Exactly solvable pieces for the SU(3) Heisenberg model on the simple cubic lattice with third-neighbour bonds, J = (1, 1/4)

SU(3) spins, each with three colours, sit on the infinite simple cubic lattice with third-neighbour bonds. Its 3D cell has one site (A), and A(1,0,0) is A shifted by (1,0,0) cells. Each cell's seven bonds form two symmetry classes:
class 1, J₁ = 1: A–A(1,0,0), A–A(0,1,0), A–A(0,0,1) (first neighbours, making a connected net)
class 2, J₂ = 1/4: A–A(1,1,1), A–A(1,1,−1), A–A(1,−1,1), A–A(1,−1,−1) (third neighbours, making separate nets)
H = Σ J Pᵢⱼ counts each bond once, and Pᵢⱼ swaps two sites' colours. Bound the ground-state energy per site, e.

Decimal bounds are rounded outwards (lower ones down, upper ones up). Gaps and percentages come from the printed numbers.

Let pₖ be the mean of ⟨P⟩ over class k. The classes have 3 and 4 bonds per site, so e = 3p₁ + p₂. An operator inequality on a small piece, averaged over its symmetry copies, constrains p₁ and p₂ in any state. Minimizing e under such constraints gives a lower bound. A piece's sites are numbered as listed. The sum C of all swaps within a set equals Σ (column − row) over the boxes of its Young diagram, which has at most three rows, and subsets' diagrams combine by the Littlewood–Richardson rule. Diagrams are given by row lengths, in the order of the C terms.

Single bonds allow −1 ≤ p₁, p₂ ≤ 1, so e ≥ −4, with the optimum p = (−1, −1).

Stars.
(a) On the six-arm star {A, A(1,0,0), A(−1,0,0), A(0,1,0), A(0,−1,0), A(0,0,1), A(0,0,−1)}, P₁₂+P₁₃+P₁₄+P₁₅+P₁₆+P₁₇ = C(1…7) − C(2…7) has minimum −2, at [3,3,1] [3,3] (C = 1, 3), [4,2,1] [4,2] (C = 3, 5) and [5,1,1] [5,1] (C = 7, 9), and next −1. Its six bonds of class 1 give 6p₁ ≥ −2, which the last optimum's −6 violates.
(b) On the 14-arm star {A, A(1,0,0), A(−1,0,0), A(0,1,0), A(0,−1,0), A(0,0,1), A(0,0,−1), A(1,1,1), A(1,1,−1), A(1,−1,1), A(1,−1,−1), A(−1,1,1), A(−1,1,−1), A(−1,−1,1), A(−1,−1,−1)}, the sum of the 14 swaps = C(1…15) − C(2…15) has minimum −2, at [7,7,1] [7,7] (C = 33, 35), [8,6,1] [8,6] (C = 35, 37), [9,5,1] [9,5] (C = 39, 41) and others, and next −1. Its six class-1 and eight class-2 bonds give 6p₁ + 8p₂ ≥ −2, which the last optimum's −14 violates.
By (a) and (b), e = (3/8)(6p₁) + (1/8)(6p₁ + 8p₂) ≥ −3/4 − 1/4 = −1, now at p = (−1/3, 0).

Complete multipartite pieces.
(c) On the complete bipartite graph of 4 + 4 sites {A, A(1,1,0), A(1,0,1), A(0,1,1), A(1,0,0), A(0,1,0), A(0,0,1), A(1,1,1)}, the sum of the 16 swaps = C(1…8) − C(5…8) − C(1…4) has minimum −4, at [4,2,2] [4] [2,2] (C = 2, 6, 0), [3,3,2] [3,1] [3,1] (C = 0, 2, 2), [4,3,1] [4] [3,1] (C = 4, 6, 2) and others, and next −2. Its twelve class-1 and four class-2 bonds give 12p₁ + 4p₂ ≥ −4, which the last optimum's −4 just meets.
They gain nothing, as p = (−1/3, 0) still satisfies all 12 inequalities kept for these pieces. The others aren't listed here.

Trial states give upper bounds.
A group of n sites, antisymmetrized in n colours, has P = −1 inside. Between groups of n and m sites with s colours in common, ⟨P⟩ = s/(nm).
Colour {A, A(1,0,0)} with 1,2 and {A(0,0,1)} with 3, and repeat by (1,1,−1), (1,0,1) and (0,1,1). Then p₁ = (−1 + 6 × 0 + 2 × 1/2)/9 = 0 and p₂ = (6 × 0 + 5 × 1/2 + 1)/12 = 7/24, so e ≤ 7/24 < 0.2917.
Colour {A, A(1,0,0), A(0,−1,0)} with 1,2,3, and repeat by (1,1,−1), (1,0,1) and (0,1,1). Then p₁ = (2 × (−1) + 7 × 1/3)/9 = 1/27 and p₂ = 1/3, so e ≤ 4/9 < 0.4445.
Random colours have e = 4/3, and the first state gains 25/24 on that.

Each row keeps the pieces above it, except in the last column. Gaps run from the exact fractions above to the 7/24 of the first state, relative to that gain.
pieces added | inequalities kept for these pieces (the strongest for each left side) | e ≥ | gap | e ≥ from these and single bonds
single bonds | 4 | −4.0000 | 412% | −4.0000
stars | 6 | −1.0000 | 124% | −1.0000
complete multipartite pieces | 12 | −1.0000 | 124% | −1.0000
The last column also rests on:
  for complete multipartite pieces, e = (1/4)(12p₁ + 4p₂) ≥ −1
Of the inequalities kept in all rows together, 15 aren't printed above, as no bound in the table needs them.

So −1.0000 ≤ e ≤ 0.2917. The first state leaves slack 2 in (a) and 13/3 in (b). Multiplied by 3/8 and 1/8, that is 58% and 42% of the gap of 31/24. With e ≤ 7/24, the inequalities above force −0.334 ≤ p₁ ≤ 0.241; p₂ ≥ −0.431.

Varying J₂ alone also uses:
  8p₂ ≥ −2, from equal weights on the eight-arm star {A, A(1,1,1), A(1,1,−1), A(1,−1,1), A(1,−1,−1), A(−1,1,1), A(−1,1,−1), A(−1,−1,1), A(−1,−1,−1)}
The bound is then a broken line:
J₂ | optimal p | e ≥
0 to 1 | (−1/3, 0) | −1
1 to 2 | (0, −1/4) | −J₂